Deep tunnelling of CD₃ in 2-methylstyrene

The CD₃ group of 2-methylstyrene (SMILES C=Cc1ccccc1C), with the dihedral C(also bonded to C and C)–C–C–C near 155°, turns about its C–C bond. In cm⁻¹, on 2π-periodic functions,

H = −2.71 d²/dφ² + V, V = 515(1 − cos 3φ)/2 + 17(1 − cos 6φ)/2.

V was fitted to MP2/def2-TZVP energies along a relaxed scan, and F = 2.71 comes from the reduced moment of inertia; the rounded numbers define H.

The ground state, of energy E₀, has period 2π/3. The lowest level whose state gains a phase exp(2πi/3) over that angle lies higher by δ. Bound δ without subtracting two energies. All claims are about this model, not about experiment.

Bounds on E₀, δ and the integrals M and R are rounded outwards (lower ones down, upper ones up), but the tabulated q± and ψ± to the nearest. Ratios, percentages and bounds on δ come from the printed numbers.

Put θ = 3φ, let ψ be the ground state, and write M = ∫ψ² dθ and R = ∫ψ⁻² dθ over one period. Write the other state as fψ, with f(θ + 2π) = exp(2πi/3)f(θ). Then δ = min 24.39∫ψ²|f′|²/∫ψ²|f|². Over any period f changes by √3|f|, so by Cauchy–Schwarz 3|f|² ≤ R∫ψ²|f′|², and δ ≥ 73.17/(MR). Since 4·17 < 515, V rises all the way from θ = 0 to π, and ψ falls. Now try f = 1 + (exp(2πi/3) − 1)t, with t(θ) = R⁻¹∫₀^θ ψ⁻². It has |f|² = 1 − 3t(1 − t), and ψ²t ≤ θ/R up to π, so ∫ψ²|f|² ≥ M − 3π²/R and δ ≤ 73.17/(MR − 3π²).

A rough E₀ is enough. With c = cos θ, exp(2.3c) has local energy 145.4769 − 201.403c + 112.0231c² ≥ 54.9, which is Barta's lower bound. The state cos^8(θ/2) has ⟨c⟩ = 8/9 and energy 24.39·8²/60 + 515/18 + 17·17/(9·10) ≈ 26.02 + 28.61 + 3.21. So 54.9 ≤ E₀ ≤ 57.9.

Start at the barrier top with ψ = 1, ψ′ = 0, and follow ψ″ = qψ, q = (V − E₀)/24.39, into the well. By Sturm's comparison a larger q makes ψ larger. On 6 steps of 30°, use q₊ = (max V − 54.9)/24.39 or q₋ = (min V − 57.9)/24.39, with values of ψ± at each step's end:

θ | V | q₋ | q₊ | ψ₋ | ψ₊
180° to 150° | 515.0 to 484.8 | 17.50 | 18.86 | 4.53 | 4.91
150° to 120° | 484.8 to 399.0 | 13.99 | 17.62 | 33.5 | 44.5
120° to 90° | 399.0 to 274.5 | 8.881 | 14.11 | 179 | 337
90° to 60° | 274.5 to 141.5 | 3.428 | 9.004 | 599 | 1820
60° to 30° | 141.5 to 38.7 | −0.7852 | 3.551 | 1130 | 6150
30° to 0° | 38.7 to 0.0 | −2.374 | −0.6622 | held | 11900

The first entries are cosh(4.183π/6) and cosh(4.343π/6). ψ₋ is held constant from the step on which it would turn down, since the true ψ keeps rising. Integrating exactly, M ≤ 2∫ψ₊² ≤ 1.08×10⁸ and R ≤ 2∫ψ₋⁻² ≤ 0.479, which already proves δ ≥ 1.41×10⁻⁶ cm⁻¹. The table refines the steps, and its starred rows use 57.539 ≤ E₀ ≤ 57.541, from 11 plane waves and a Schur complement.

steps | M | R | δ | upper/lower | time
6 | [2350000, 1.08×10⁸] | [0.460, 0.479] | [1.41×10⁻⁶, 6.77×10⁻⁵] | 48 | 1 ms
20 | [1.01×10⁷, 3.40×10⁷] | [0.4612, 0.4653] | [4.62×10⁻⁶, 1.58×10⁻⁵] | 3.4 | 2 ms
100 | [1.58×10⁷, 2.22×10⁷] | [0.4618, 0.4638] | [7.10×10⁻⁶, 1.01×10⁻⁵] | 1.42 | 10 ms
500 | [1.73×10⁷, 2.04×10⁷] | [0.4619, 0.4636] | [7.73×10⁻⁶, 9.16×10⁻⁶] | 1.18 | 40 ms
2500 | [1.76×10⁷, 2.00×10⁷] | [0.4619, 0.4636] | [7.89×10⁻⁶, 9.01×10⁻⁶] | 1.14 | 200 ms
2500* | [1.791×10⁷, 1.808×10⁷] | [0.463344, 0.463363] | [8.734×10⁻⁶, 8.818×10⁻⁶] | 1.0096 | 200 ms
20000* | [1.7983×10⁷, 1.8005×10⁷] | [0.4633520, 0.4633553] | [8.770×10⁻⁶, 8.782×10⁻⁶] | 1.0014 | 1.4 s

At 2500 steps the rough E₀ accounts for 93% of ln(upper/lower). In the end E₀ is known to 0.002 cm⁻¹ and δ to 1.2×10⁻⁸, or 0.14% of itself; subtraction would need both levels to 10 digits (uncertified, it gives 8.7756×10⁻⁶). Half a tunnelling period of the CD₃ group in 2-methylstyrene is about 1.9×10⁻⁶ s. Mathieu's deep-well formula 146.34·√(2/π)·s^(3/4)·exp(−4√s), with s = 515/24.39 ≈ 21.1152 and the term 17(1 − cos 6φ)/2 ignored, gives 1.20×10⁻⁵, or 1.37 times the lower bound.

Gaps and ratios use the printed bounds unless stated. Intermediate decimals and uncertified values are each rounded from full precision. The final bounds are the row with 20000 steps, and the worked staircase is the first row.